Ising triangular-lattice fragment of five spins with a mode that reaches one spin

With Pauli matrices X, Y, Z, and no cut-off on the quanta, whose energy is the unit,
H = h + a†a + gV(a + a†), g = 1,
h = 0.5(X₁ + X₂ + X₃ + X₄ + X₅) + 0.5(Z₁Z₂ + Z₁Z₃ + Z₂Z₃ + Z₂Z₄ + Z₂Z₅ + Z₃Z₄ + Z₄Z₅),
V = Z₂.
Enclose the lowest energy E.

Bounds are rounded outwards (lower ones down, upper ones up). Gaps come from the printed numbers.

h has the lowest level −3.070. With |A|² = A†A, dropping |a + gV|² leaves h − V² ≥ −4.071, where
V² = 1.
The bound ignores the commutators
C = [h, V] = −iY₂,
D = [V, C] = −2X₂,
C†C = 1.

Eigenstates have ⟨[H, Va]⟩ = ⟨(C − V)a − gV²⟩ = 0. Adding cg times this and its adjoint turns the square into |a + g(1 − c)V − gcC|², and leaves h − g²[(1 + c²)V² − c(1 − c)D + c²C†C]. Its lowest level, a lower bound on E for any c, is at least −3.941 at c = 0.1, −3.906 at 0.15, −3.891 at 0.2, −3.895 at 0.25 and −3.918 at 0.3 (near the best of eleven values tried, 10 ms in all). For c = 0.2 the operator is
h − 1.04V² + 0.16D − 0.04C†C = −1.08 + 0.5(X₁ + X₃ + X₄ + X₅) + 0.18X₂ + 0.5(Z₁Z₂ + Z₁Z₃ + Z₂Z₃ + Z₂Z₄ + Z₂Z₅ + Z₃Z₄ + Z₄Z₅).

The adiabatic bound works with the coordinate q = (a + a†)/2 instead. The zero-point energy of an oscillator of frequency κ gives a†a ≥ (1 − κ²)q² − (1 − κ)/2, and what is left can be minimized at each q. The lowest level of h + 2qV is concave in q, so it lies above its chords, and its slope is at most 2 in size. At q = 0, ±0.2, …, ±1.2 it is at least −3.071, −3.25, −3.587, −3.959, −4.343, −4.733, −5.126. With κ = 0.25 the worst piece is −2.768 − 1.965q + 0.9375q² − 0.375, at q ≈ 1.048, so E ≥ −4.173. A finer grid gives −4.172 at κ = 0.25, and a coherent state at q = 1 gives E ≤ −3.732.

Ritz gives −3.521 with 1 quantum, −3.690 with 2, −3.7827 with 4 and −3.7904832 with 8. From below, E ≥ x if every 32×32 pivot Fₙ = h + n − x − (n + 1)g²VFₙ₊₁⁻¹V is positive, where a completed square shows Fₙ ≥ n/2 for large n. With that and Ritz at 19 quanta, E is in [−3.7904880, −3.7904879] (60 ms). Relative to the shift from h's level (≈ 0.720) the gaps are 39% (square), 14% (commutator) and 53% (adiabatic).

uncertified means | h | D
lowest level at c = 0 | −3.07 | 1.71
at c = 0.2 | −3.05 | 1.51
Ritz state, with ⟨a†a⟩ ≈ 0.77 | −2.84 | 0.69

As g varies, with the lower bounds on the left:
g | square | commutator (c) | adiabatic (κ) | E | coherent state
0.25 | −3.133 | −3.121 (0.25) | −3.156 (0.85) | [−3.107, −3.106] | −3.070
0.5 | −3.321 | −3.273 (0.25) | −3.384 (0.6) | [−3.222, −3.221] | −3.091
0.75 | −3.633 | −3.528 (0.2) | −3.723 (0.35) | [−3.439, −3.438] | −3.326
1 | −4.071 | −3.891 (0.2) | −4.172 (0.25) | [−3.791, −3.790] | −3.732
1.5 | −5.321 | −5.043 (0.1) | −5.430 (0.1) | [−4.964, −4.963] | −4.957
2 | −7.071 | −6.787 (0.05) | −7.182 (0.05) | [−6.698, −6.697] | −6.696